Bounding H² instead of H: a multi-spin Ising model in a transverse field on a star with three arms

Each site has a spin ½ with Pauli matrices X, Y, Z, and a string is a product of these. Enclose the lowest eigenvalue E₀ of
  (a) H = −3Z₁Z₃Z₄ − 3Z₁Z₂Z₃ − 3Z₁Z₂Z₄ − 2X₁ − X₂ − X₃ − X₄
  (b) H = Z₁Z₃Z₄ + Z₁Z₂Z₃ + Z₁Z₂Z₄ − 2X₁ − 2X₂ − 2X₃ − 2X₄

Bounds are rounded outwards (lower ones down, upper ones up). Percentages come from the rounded numbers as printed.

(a) A sum Σ aP of mutually anticommuting strings squares to Σ a², so it is at least −√(Σ a²). Splitting the terms into such groups,
  −2X₁ − 3Z₁Z₂Z₃ ≥ −√(4 + 9) = −√13
  −X₃ − 3Z₁Z₃Z₄ ≥ −√(1 + 9) = −√10
  −X₄ − 3Z₁Z₂Z₄ ≥ −√(1 + 9) = −√10
  −X₂ ≥ −1
and E₀ ≥ −1 − 2√10 − √13 ≥ −10.9302.

In H², only commuting pairs leave cross terms:
  2(−3Z₁Z₃Z₄)(−3Z₁Z₂Z₃) = 18Z₂Z₄
  2(−3Z₁Z₃Z₄)(−3Z₁Z₂Z₄) = 18Z₂Z₃
  2(−3Z₁Z₃Z₄)(−X₂) = 6Z₁X₂Z₃Z₄
  2(−3Z₁Z₂Z₃)(−3Z₁Z₂Z₄) = 18Z₃Z₄
  2(−3Z₁Z₂Z₃)(−X₄) = 6Z₁Z₂Z₃X₄
  2(−3Z₁Z₂Z₄)(−X₃) = 6Z₁Z₂X₃Z₄
  2(−2X₁)(−X₂) = 4X₁X₂
  2(−2X₁)(−X₃) = 4X₁X₃
  2(−2X₁)(−X₄) = 4X₁X₄
  2(−X₂)(−X₃) = 2X₂X₃
  2(−X₂)(−X₄) = 2X₂X₄
  2(−X₃)(−X₄) = 2X₃X₄
So H² = 34 + 18Z₂Z₄ + 18Z₂Z₃ + 6Z₁X₂Z₃Z₄ + 18Z₃Z₄ + 6Z₁Z₂Z₃X₄ + 6Z₁Z₂X₃Z₄ + 4X₁X₂ + 4X₁X₃ + 4X₁X₄ + 2X₂X₃ + 2X₂X₄ + 2X₃X₄.

Grouping again,
  4X₁X₂ + 18Z₂Z₄ + 6Z₁X₂Z₃Z₄ ≤ √(16 + 324 + 36) = 2√94
  4X₁X₃ + 18Z₂Z₃ + 6Z₁Z₂X₃Z₄ ≤ √(16 + 324 + 36) = 2√94
  4X₁X₄ + 6Z₁Z₂Z₃X₄ + 18Z₃Z₄ ≤ √(16 + 36 + 324) = 2√94
  2X₂X₃ + 2X₂X₄ + 2X₃X₄ ≤ 6 (term by term)
Thus H² ≤ 40 + 6√94 and E₀ ≥ −9.9082.

For an upper bound, take these blocks side by side (unnormalized, with Z = 1 on ↑):
  7|↑↑⟩ + |↑↓⟩ + |↓↑⟩ on sites 1 and 4, with ⟨X₁⟩ = ⟨X₄⟩ = 14/51, ⟨Z₁⟩ = 49/51, ⟨Z₁Z₄⟩ = 47/51
  7|↑↑⟩ + |↑↓⟩ + |↓↑⟩ on sites 2 and 3, with ⟨X₂⟩ = ⟨X₃⟩ = 14/51, ⟨Z₂⟩ = ⟨Z₃⟩ = 49/51, ⟨Z₂Z₃⟩ = 47/51
A term's mean is the product of its parts' means in the blocks. This gives ⟨H⟩ = −3·(47/51)·(49/51) − 3·(49/51)·(47/51) − 3·(47/51)·(49/51) − 2·(14/51) − 14/51 − 14/51 − 14/51 = −8099/867 ≤ −9.3414.

Hence −9.9082 ≤ E₀ ≤ −9.3414, a gap of 6.1% of the trial energy's depth below the spectrum's mean (at 0). Numerically (uncertified) E₀ ≈ −9.5652, so the lower bound has 61% of the slack.

(b) Grouping the terms,
  −2X₂ + Z₁Z₂Z₃ ≥ −√(4 + 1) = −√5
  −2X₃ + Z₁Z₃Z₄ ≥ −√(4 + 1) = −√5
  −2X₄ + Z₁Z₂Z₄ ≥ −√(4 + 1) = −√5
  −2X₁ ≥ −2
and E₀ ≥ −2 − 3√5 ≥ −8.7083.

The cross terms are
  2(Z₁Z₃Z₄)(Z₁Z₂Z₃) = 2Z₂Z₄
  2(Z₁Z₃Z₄)(Z₁Z₂Z₄) = 2Z₂Z₃
  2(Z₁Z₃Z₄)(−2X₂) = −4Z₁X₂Z₃Z₄
  2(Z₁Z₂Z₃)(Z₁Z₂Z₄) = 2Z₃Z₄
  2(Z₁Z₂Z₃)(−2X₄) = −4Z₁Z₂Z₃X₄
  2(Z₁Z₂Z₄)(−2X₃) = −4Z₁Z₂X₃Z₄
  2(−2X₁)(−2X₂) = 8X₁X₂
  2(−2X₁)(−2X₃) = 8X₁X₃
  2(−2X₁)(−2X₄) = 8X₁X₄
  2(−2X₂)(−2X₃) = 8X₂X₃
  2(−2X₂)(−2X₄) = 8X₂X₄
  2(−2X₃)(−2X₄) = 8X₃X₄
So H² = 19 + 2Z₂Z₄ + 2Z₂Z₃ − 4Z₁X₂Z₃Z₄ + 2Z₃Z₄ − 4Z₁Z₂Z₃X₄ − 4Z₁Z₂X₃Z₄ + 8X₁X₂ + 8X₁X₃ + 8X₁X₄ + 8X₂X₃ + 8X₂X₄ + 8X₃X₄.

Grouping again,
  8X₂X₃ − 4Z₁Z₂X₃Z₄ + 2Z₃Z₄ ≤ √(64 + 16 + 4) = 2√21
  2Z₂Z₃ + 8X₂X₄ − 4Z₁X₂Z₃Z₄ ≤ √(4 + 64 + 16) = 2√21
  8X₃X₄ − 4Z₁Z₂Z₃X₄ + 2Z₂Z₄ ≤ √(64 + 16 + 4) = 2√21
  8X₁X₂ + 8X₁X₃ + 8X₁X₄ ≤ 24 (term by term)
Thus H² ≤ 43 + 6√21 and E₀ ≥ −8.3962.

For an upper bound, start from the state with X₁ = X₂ = X₃ = X₄ = 1. With c = cos θ and s = sin θ, U = exp(iθG/2) has U†PU = cP + i·sPG if P anticommutes with G. Apply U in turn for
  G = Z₁Y₂Z₄, c₁ = 40/41, s₁ = −9/41
  G = Z₁Y₃Z₄, c₂ = 40/41, s₂ = −9/41
  G = Z₁Y₂Z₃, c₃ = 40/41, s₃ = −9/41
Only products of the fixed strings have nonzero means in the starting state, so ⟨Z₁Z₃Z₄⟩ = s₂ = −9/41, ⟨Z₁Z₂Z₃⟩ = c₁s₃ = −360/1681, ⟨Z₁Z₂Z₄⟩ = s₁c₃ = −360/1681, ⟨X₁⟩ = c₁c₂c₃ = 64000/68921, ⟨X₂⟩ = c₁c₃ = 1600/1681, ⟨X₃⟩ = c₂c₃ = 1600/1681, ⟨X₄⟩ = c₁c₂ = 1600/1681. This gives ⟨H⟩ = −9/41 − 360/1681 − 360/1681 − 2·(64000/68921) − 2·(1600/1681) − 2·(1600/1681) − 2·(1600/1681) ≤ −8.2159.

Hence −8.3962 ≤ E₀ ≤ −8.2159, a gap of 2.2% of the trial energy's depth below the spectrum's mean (at 0). Numerically E₀ ≈ −8.2558, so the lower bound has 78% of the slack.